A donor in an oblate valley and a magnetic field

The masses along x, y and z are 1, 1 and 0.5. In effective atomic units H = ½(p_x + A_x)² + ½(p_y + A_y)² + p_z² − 1/r, with A = 0.25(−y, x, 0) for a field B = 0.5. Enclose E, the second level with L_z = m = 0 and odd parity under z → −z, in the 3D continuum.

Bounds are rounded outwards (lower ones down, upper ones up). Gaps and percentages come from the printed numbers.

Without the attraction the spectrum starts at E₀ = 0.25, the lowest Landau level.

Lowering every inverse mass to 1 and dropping the harmonic term leaves a Coulomb level with n = 3, so E ≥ −1/(2·1·3²) ≥ −0.05556.

To prove E ≥ ε, show that H − ε has at most one negative eigenvalue. For a share t of the kinetic energy, write H − ε = [t(p² + λ²)/2 − 1/r] + W. The bracket is diagonal in the Sturmians, which are Coulomb functions with the common exponent λ and ⟨1/r⟩ = 1. Its entries are tλn − 1, with n = radial nodes + ℓ + 1, so only the first few are negative. W is a sum of squares ‖Xψ‖². Projecting each Xψ on a few Sturmians can only lower it, and leaves a finite matrix (Bazley–Fox).

Take t = 1, λ = 0.24 and ε = −0.02881, so that W = 0.03125(x² + y²) + 0.5p_z² + 0.00001. Drop the last term, which is positive. Let c₁ to c₈ be ψ's coefficients on (nℓ) = 2p, 3p, 4p, 4f, 5p, 5f, 6p, 6f. The bracket is nonnegative on all others, and on these it gives
  −0.52c₁² − 0.28c₂² − 0.04c₃² − 0.04c₄² + 0.2c₅² + 0.2c₆² + 0.44c₇² + 0.44c₈².
Projected on n ≤ 4, the term in x² + y² adds
  13.56(c₁ − (3/2)c₂ + (3√10/10)c₃ − (2√10/5)c₄ − (√5/10)c₅ + (√5/5)c₆)²
  + 23.74(c₂ − (3√10/5)c₃ + (8√10/35)c₄ + (3√5/5)c₅ − (22√5/35)c₆ − (2√35/35)c₇ + (6√10/35)c₈)².
The term in p_z² adds
  0.1410(c₁ + (33/74)c₂ − (8√10/185)c₃ − 0.6154c₄ − (6√5/185)c₅ − (18√5/185)c₆)²
  + 0.1605(c₂ + (7√10/55)c₃ + (2√10/165)c₄ − (4√5/55)c₅ − (12√5/55)c₆)²
  + 0.1375(c₃ + (2/21)c₄ + (√2/2)c₅ + (4√2/21)c₆)²
  + 0.06857(c₄ + (√2/4)c₆)²
  + 0.06000(c₅)²
  + 0.06000(c₆)².
The sum has the diagonal 13.2, 54.2, 97.8, 34.2, 43.7, 49.9, 3.15, 7.42. Eliminating c₈ down to c₁ gives the pivots 7.42, 0.601, 5.07, 0.774, 6.81, 0.387, 0.020, −0.552. With only one negative pivot, E ≥ −0.02881.

Now every square is projected on n ≤ N + 1 and ℓ ≤ max ℓ + 1. The upper bound is Rayleigh–Ritz's on n ≤ N, with its own λ, and both are checked in interval arithmetic.
N | max ℓ | functions | λ | t | lower | upper | gap/binding | seconds, given λ
3 | 2 | 2 | 0.7 | 0.24 | 0.131 | 0.78 | 13 | 0.06
4 | 3 | 4 | 0.7 | 0.21 | 0.146 | 0.53 | 7.9 | 0.06
6 | 5 | 9 | 0.7 | 0.16 | 0.170 | 0.36 | 3.9 | 0.07
8 | 7 | 16 | 0.8 | 0.12 | 0.181 | 0.286 | 2.2 | 0.1
11 | 10 | 30 | 1 | 0.078 | 0.191 | 0.252 | 1.3 | 0.1
15 | 14 | 56 | 1 | 0.07 | 0.1969 | 0.222 | 0.52 | 0.09
21 | 18 | 108 | 1 | 0.066 | 0.1998 | 0.2101 | 0.21 | 0.1
29 | 22 | 198 | 1.2 | 0.05 | 0.20084 | 0.2052 | 0.090 | 0.2
41 | 28 | 378 | 1.5 | 0.035 | 0.20118 | 0.2024 | 0.025 | 0.5
56 | 36 | 684 | 2 | 0.021 | 0.20126 | 0.20148 | 0.0045 | 1
The binding energy obeys 0.04852 ≤ E₀ − E ≤ 0.04874, and relative gaps use its lower end. The earlier lower bounds fall short of the best upper one by 530% (heaviest mass) and 475% (the worked projection).

At N = 29 and ε = 0.20084, W = 0.475|p_x − ip_y − 0.25i(x − iy)|² + 0.0015625(x² + y²) + 0.975p_z² + 0.00066. Without the term in |p_x − ip_y − 0.25i(x − iy)|², the bound is 0.143; without x² + y², the bound is 0.1947; without p_z², the bound is −0.20.

Keeping only the lowest angular momenta, at N = 29 and the same λ, with t searched afresh:
max ℓ | its weight in ψ at N = 56 (uncertified) | lower | upper
1 | 0.1782 | 0.114 | 0.65
3 | 0.1938 | 0.143 | 0.44
5 | 0.1959 | 0.168 | 0.34
7 | 0.1558 | 0.182 | 0.283
9 | 0.1079 | 0.1917 | 0.252

The best Ritz function's moments (uncertified) are ⟨1/r⟩ ≈ 0.0902, ⟨x² + y²⟩ ≈ 3.94, ⟨z²⟩ ≈ 256, ⟨p_x² + p_y²⟩ ≈ 0.255 and ⟨p_z²⟩ ≈ 0.0409.

Other levels, bounded the same way:
sector | level | lower | upper | level − E ≥ | ≤
m = 0, even in z | 1 | −0.324781 | −0.324730 | −0.526261 | −0.525990
m = −1, even in z | 1 | −0.061256 | −0.061255 | −0.262736 | −0.262515
m = −1, odd in z | 1 | 0.126633 | 0.126639 | −0.074847 | −0.074621
m = 0, odd in z | 1 | 0.099653 | 0.099655 | −0.101827 | −0.101605

Varying B:
B | E₀ | binding at least | at most
0.15 | 0.075 | 0.043634 | 0.043640
0.35 | 0.175 | 0.04686 | 0.04721
0.5 | 0.25 | 0.04852 | 0.04874